A quantum dot of 19 unit cubes in three layers

Layer 1:
· A B C
· D · ·
E F · ·

Layer 2:
· G H ·
· I J ·
K L M ·

Layer 3:
· N O ·
· P Q ·
· R S ·

Layers are stacked along z, with x to the right and y up the page. Bound the lowest eigenvalue λ of the continuum −∇² in the union of A to S, with ψ = 0 on its surface. Then bound the probabilities of some well-occupied cubes.

Bounds, including those on probabilities, are rounded outwards (lower ones down, upper ones up). Gaps and the probabilities' ranges come from the printed bounds.

Enlarging the dot lowers λ, so the enclosing 4×3×3 box gives λ ≥ π²(1/16 + 1/9 + 1/9) ≥ 2.810. The ball of the same volume 19, with a radius just under 1.6554, lies lower too (Faber–Krahn), so λ ≥ π²/1.6554² ≥ 3.601. Along a wall-to-wall chord of length ℓ, the kinetic energy is at least π²/ℓ² per unit probability. Summed over the axis-parallel chords through a point, 1/ℓ² is 1/9 + 1/9 + 1/9 = 1/3 in A and L; 1/9 + 1/9 + 1/4 = 17/36 in F, G, H, I, M, N, O, P and R; 1/9 + 1/4 + 1/4 = 11/18 in J, Q and S; 1/9 + 1/9 + 1 = 11/9 in B and D; 1/9 + 1/4 + 1 = 49/36 in K; 1/4 + 1/4 + 1 = 3/2 in E; and no less in C. So λ ≥ π²/3 ≥ 3.289.

A plane section, which costs at least its own lowest level (certified separately), can replace two of the chords. Each cube then pays for its section and for the chord normal to it.

normal | sections and their lower bounds | a cheapest cube | λ ≥
x | ADFGILNPR 2.19; BHJMOQS 3.47; EK 12.33; C 19.73 | A: 2.19 + π²/9 | 3.28
y | ABCGHNO 3.47; EFKLMRS 3.68; DIJPQ 4.69 | A: 3.47 + π²/9 | 4.56
z | GHIJKLM 3.47; NOPQRS 3.56; ABCDEF 8.91 | G: 3.47 + π²/9 | 4.56

The inscribed 2×3×2 box GHIJLMNOPQRS gives λ ≤ 11π²/18 ≤ 6.032. A better trial state mixes the normalized ground states of four boxes, each extended by zero: u₁ on GHIJLMNOPQRS (2×3×2, level 6.032), u₂ on ADFGILNPR (1×3×3, level 12.07), u₃ on ABGHNO (2×1×3, level 13.44) and u₄ on EFKL (2×1×2, level 14.81). Where they overlap, (∫uᵢuⱼ, ∫∇uᵢ·∇uⱼ) is (0.486, 2.27) for u₁u₂; (0.290, 1.36) for u₁u₃; (0.0362, −0.139) for u₁u₄; (0.214, 1.01) for u₂u₃; (0.174, 0.812) for u₂u₄. These are rounded to the safe side, and ψ = 20u₁ + 2u₂ + u₃ + u₄ has ∫ψ² ≥ 459.48 and ∫|∇ψ|² ≤ 2727.058, so λ ≤ 5.936.

Hersch's method gives each shared face its own number p, and adds p∫ψ² over that face to the energy on one side and −p∫ψ² on the other, which changes nothing in total. Each cube then separates into intervals with these Robin coefficients at their ends (∞ at walls), and λ is at least the lowest cube's level. The table gives each interval's two coefficients and its ground state, with rounded constants and coordinates measured within the cube, and adds up the exact levels, each rounded down.

cube | x ends: ground state | y | z | level ≥
A | (∞, 1): sin(2.03x) | (0.1, ∞): sin(1.63(1−y)) | (∞, −1.4): sinh(1.14z) | 4.11 + 2.66 − 1.31 = 5.46
B | (−1, 3.7): sinh(0.731(1−x) + 0.20) | (∞, ∞): sin(πy) | (∞, −2): sinh(1.92z) | −0.54 + 9.86 − 3.67 = 5.65
C | (−3.7, ∞): sinh(3.70(1−x)) | (∞, ∞): sin(πy) | (∞, ∞): sin(πz) | −13.66 + 9.86 + 9.86 = 6.06
D | (∞, ∞): sin(πx) | (−0.2, −0.1): cosh(0.557(1−y) − 0.18) | (∞, −2.1): sinh(2.03z) | 9.86 − 0.32 − 4.12 = 5.42
E | (∞, −2.2): sinh(2.14x) | (∞, ∞): sin(πy) | (∞, −0.9): sin(0.542z) | −4.58 + 9.86 + 0.29 = 5.57
F | (2.2, ∞): sin(2.33(1−x)) | (∞, 0.2): sin(1.69y) | (∞, −1.8): sinh(1.68z) | 5.41 + 2.85 − 2.82 = 5.44
G | (∞, 0.2): sin(1.69x) | (−0.5, ∞): sin(1.17(1−y)) | (1.4, 0.3): cos(1.14z − 0.89) | 2.85 + 1.35 + 1.30 = 5.50
H | (−0.2, ∞): sin(1.43(1−x)) | (−0.3, ∞): sin(1.35(1−y)) | (2, 0.3): sin(1.25z + 0.56) | 2.05 + 1.82 + 1.55 = 5.42
I | (∞, 0.4): sin(1.79x) | (0.3, 0.5): cos(0.861y − 0.34) | (2.1, 0.2): sin(1.21z + 0.52) | 3.20 + 0.74 + 1.46 = 5.40
J | (−0.4, ∞): sin(1.26(1−x)) | (0.6, 0.3): cos(0.905y − 0.59) | (∞, 0.3): sin(1.74z) | 1.59 + 0.81 + 3.03 = 5.43
K | (∞, −2.9): sinh(2.88x) | (∞, ∞): sin(πy) | (0.9, ∞): sin(1.99(1−z)) | −8.31 + 9.86 + 3.97 = 5.52
L | (2.9, 0.4): sin(1.40x + 0.45) | (∞, −0.3): sin(1.35y) | (1.8, 0.4): cos(1.26z − 0.96) | 1.95 + 1.82 + 1.59 = 5.36
M | (−0.4, ∞): sin(1.26(1−x)) | (∞, −0.6): sin(1.05y) | (∞, 0.2): sin(1.69z) | 1.59 + 1.10 + 2.85 = 5.54
N | (∞, 0): sin(πx/2) | (−0.6, ∞): sin(1.05(1−y)) | (−0.3, ∞): sin(1.35(1−z)) | 2.46 + 1.10 + 1.82 = 5.38
O | (0, ∞): cos(πx/2) | (−0.6, ∞): sin(1.05(1−y)) | (−0.3, ∞): sin(1.35(1−z)) | 2.46 + 1.10 + 1.82 = 5.38
P | (∞, 0): sin(πx/2) | (0.5, 0.6): cos(1.00y − 0.46) | (−0.2, ∞): sin(1.43(1−z)) | 2.46 + 1.00 + 2.05 = 5.51
Q | (0, ∞): cos(πx/2) | (0.6, 0.6): cos(1.04y − 0.52) | (−0.3, ∞): sin(1.35(1−z)) | 2.46 + 1.08 + 1.82 = 5.36
R | (∞, 0.1): sin(1.63x) | (∞, −0.5): sin(1.17y) | (−0.4, ∞): sin(1.26(1−z)) | 2.66 + 1.35 + 1.59 = 5.60
S | (−0.1, ∞): sin(1.50(1−x)) | (∞, −0.6): sin(1.05y) | (−0.2, ∞): sin(1.43(1−z)) | 2.26 + 1.10 + 2.05 = 5.41

Hence λ ≥ 5.36, set by L and Q, which beats the planes' 4.56. Subdividing tightens this. Each row below uses the optimal p on its grid for the lower bound, and Rayleigh–Ritz with piecewise triquadratic functions for the upper one. Graded parts grow as 1:3:5 from both ends.

parts per side | numbers p | functions | lower | upper | gap/upper | time
1 | 31 | 67 | 5.45 | 5.77 | 5.5% | 8 ms
2 equal | 352 | 839 | 5.54 | 5.70 | 2.8% | 40 ms
4 equal | 3232 | 8143 | 5.609 | 5.681 | 1.3% | 0.7 s
4 graded | 3232 | 8143 | 5.627 | 5.677 | 0.88% | 0.8 s
6 graded | 11376 | 29207 | 5.648 | 5.674 | 0.46% | 15 s

Add a potential ±v where the ground state has probability P. As a trial state it gives λ(±v) ≤ λ ± vP, so with λ ≤ 5.674, Hersch's lower bounds on λ(+v) and λ(−v) confine P.

place | v | λ(+v) ≥ | λ(−v) ≥ | proved range of P | best trial state
I | 2 | 5.961 | 5.204 | 14.3% to 23.5% | 18.4%
J | 2 | 5.886 | 5.304 | 10.6% to 18.5% | 14.4%
P | 2 | 5.851 | 5.342 | 8.8% to 16.6% | 12.9%